An electron in a layer with image forces and a magnetic field: Temple and Lehmann bounds

In effective atomic units, H = −½ d²/dz² − 0.25/z + 0.005(z − 3)² acts in the 1D continuum region 0 < z < 6, with ψ = 0 on both walls. The 1/z term is the attraction to an image charge. A magnetic field B = 0.1 lies in the plane of the walls, and the momentum along them centres its parabola at z = 3. Enclose E, the lowest level.

Bounds, including intermediate ones, are rounded outwards (lower ones down, upper ones up). Gaps and percentages come from the printed numbers.

If E < ρ ≤ E₂, the second level, then (H − E)(H − ρ) ≥ 0. That gives Temple's E ≥ ⟨H⟩ − variance/(ρ − ⟨H⟩) whenever ⟨H⟩ < ρ. The terms 0.045 − 0.03z + 0.005z² are at least 0. Removing the wall at z = 6 lowers every level, to the Coulomb level n = 2, so E₂ ≥ −0.25²/(2·2²) ≥ −0.007813. A share 0.24 of the kinetic energy holds −0.25/z above its level n = 1, −0.03125/0.24. The other 0.76 sees the empty cavity, whose second level exceeds 0.5483, so E₂ ≥ 0.76·0.5483 − 0.03125/0.24 ≥ 0.2864. The tangent 0.25/z ≤ (3/32)/z² + 1/6 turns the empty cavity's Bessel order 1/2 into 1/4. That function's second positive zero exceeds 5.906, so E₂ ≥ 5.906²/72 − 1/6 ≥ 0.3177. Rounding down, take ρ = 0.31.

Put z = 6x and write ψ = f(x). On 0 < x < 1,
  Hf = [−25x f″ − (75 − 81x + 324x² − 324x³)f]/(1800x).
The measure is dx, and f needs f(0) = 0 and f(1) = 0. The first three basis functions are
  f₁ = x − x²,  Hf₁ = −1/72 + (13/150)x − (9/40)x² + (9/25)x³ − (9/50)x⁴
  f₂ = x² − x³,  Hf₂ = −1/36 + (1/24)x + (13/150)x² − (9/40)x³ + (9/25)x⁴ − (9/50)x⁵
  f₃ = x³ − x⁴,  Hf₃ = −(1/12)x + (1/8)x² + (13/150)x³ − (9/40)x⁴ + (9/25)x⁵ − (9/50)x⁶
i, j | ⟨fᵢ, fⱼ⟩ | ⟨fᵢ, Hfⱼ⟩ | ⟨Hfᵢ, Hfⱼ⟩
1, 1 | 1/30 | 1037/756000 | 12301/56700000
1, 2 | 1/60 | 781/756000 | 11761/32400000
2, 2 | 1/105 | 929/756000 | 281261/415800000
1, 3 | 1/105 | 193/252000 | 105649/277200000
2, 3 | 1/168 | 527/504000 | 2355509/3326400000
3, 3 | 1/252 | 5459/5544000 | 1176583/1351350000

Alone, f₁ has ⟨H⟩ = 1037/25200 ≈ 0.04115 and variance 0.004815. Subtracting 0.004815/0.2689 ≈ 0.01791 gives E ≥ 0.0232.
The 2×2 secular equation 630000ε² − 311000ε + 9817 = 0 has roots 0.033893 and 0.45976 (rounded up), so E ≤ 0.033893. Lehmann's vector, which maximizes the Temple bound, is near
  f = 19f₁ − 10f₂ = 19x − 29x² + 10x³,
  Hf = 1/72 + (123/100)x − (617/120)x² + (909/100)x³ − (351/50)x⁴ + (9/5)x⁵,
with ⟨H⟩ ≈ 0.033897 and variance 5.718e-5. Subtracting 5.718e-5/0.2761 ≈ 0.000207 gives E ≥ 0.033690.
The 3×3 secular equation ε³ − 1.74093ε² + 0.621812ε − 0.0190943 ≈ 0 has roots 0.033854, 0.44795 and 1.2592 (rounded up), so E ≤ 0.033854. Lehmann's vector is near
  f = 12f₁ − 5f₂ − f₃ = 12x − 17x² + 4x³ + x⁴,
  Hf = −1/36 + (183/200)x − (391/120)x² + (643/120)x³ − (747/200)x⁴ + (27/50)x⁵ + (9/50)x⁶,
with ⟨H⟩ ≈ 0.0338796 and variance 3.457e-5. Subtracting 3.457e-5/0.2761 ≈ 0.0001252 gives E ≥ 0.033754.

More polynomials close the gap, which is given relative to Δ = E₂ − E ≈ 0.394:
functions | Ritz upper | Temple with Ritz's vector | Lehmann lower | gap/Δ | seconds
1 | 0.042 | 0.023 | 0.023 | 0.048 | 0.001
2 | 0.03390 | 0.03369 | 0.03369 | 5.3e-4 | 0.002
3 | 0.033854 | 0.033679 | 0.033764 | 2.3e-4 | 0.003
4 | 0.033851 | 0.033717 | 0.033780 | 1.8e-4 | 0.005
6 | 0.0338462079 | 0.0338461923 | 0.0338462008 | 1.8e-8 | 0.006

The lower bound that each floor gives, with three functions (the last is min Hψ/ψ for a polynomial with one node):
floor | ρ | Lehmann
free atom | −0.007813 | no bound
shared kinetic energy | 0.2864 | 0.0337547
inverse-square tangent | 0.3177 | 0.0337676
local energy | 0.428 | 0.0337983
At ρ = 0.31, raising the lower bound from 0.033764 to 0.0338462008 closes 91% of the 3-function gap.

The lowest level of H + gz is concave in g, with slope ⟨z⟩. Local-energy bounds put it above 0.0365534 at g = 0.001, above 0.0311328 at g = −0.001 and below 0.0338463 at g = 0. The two chords give 2.7071 ≤ ⟨z⟩ ≤ 2.7135.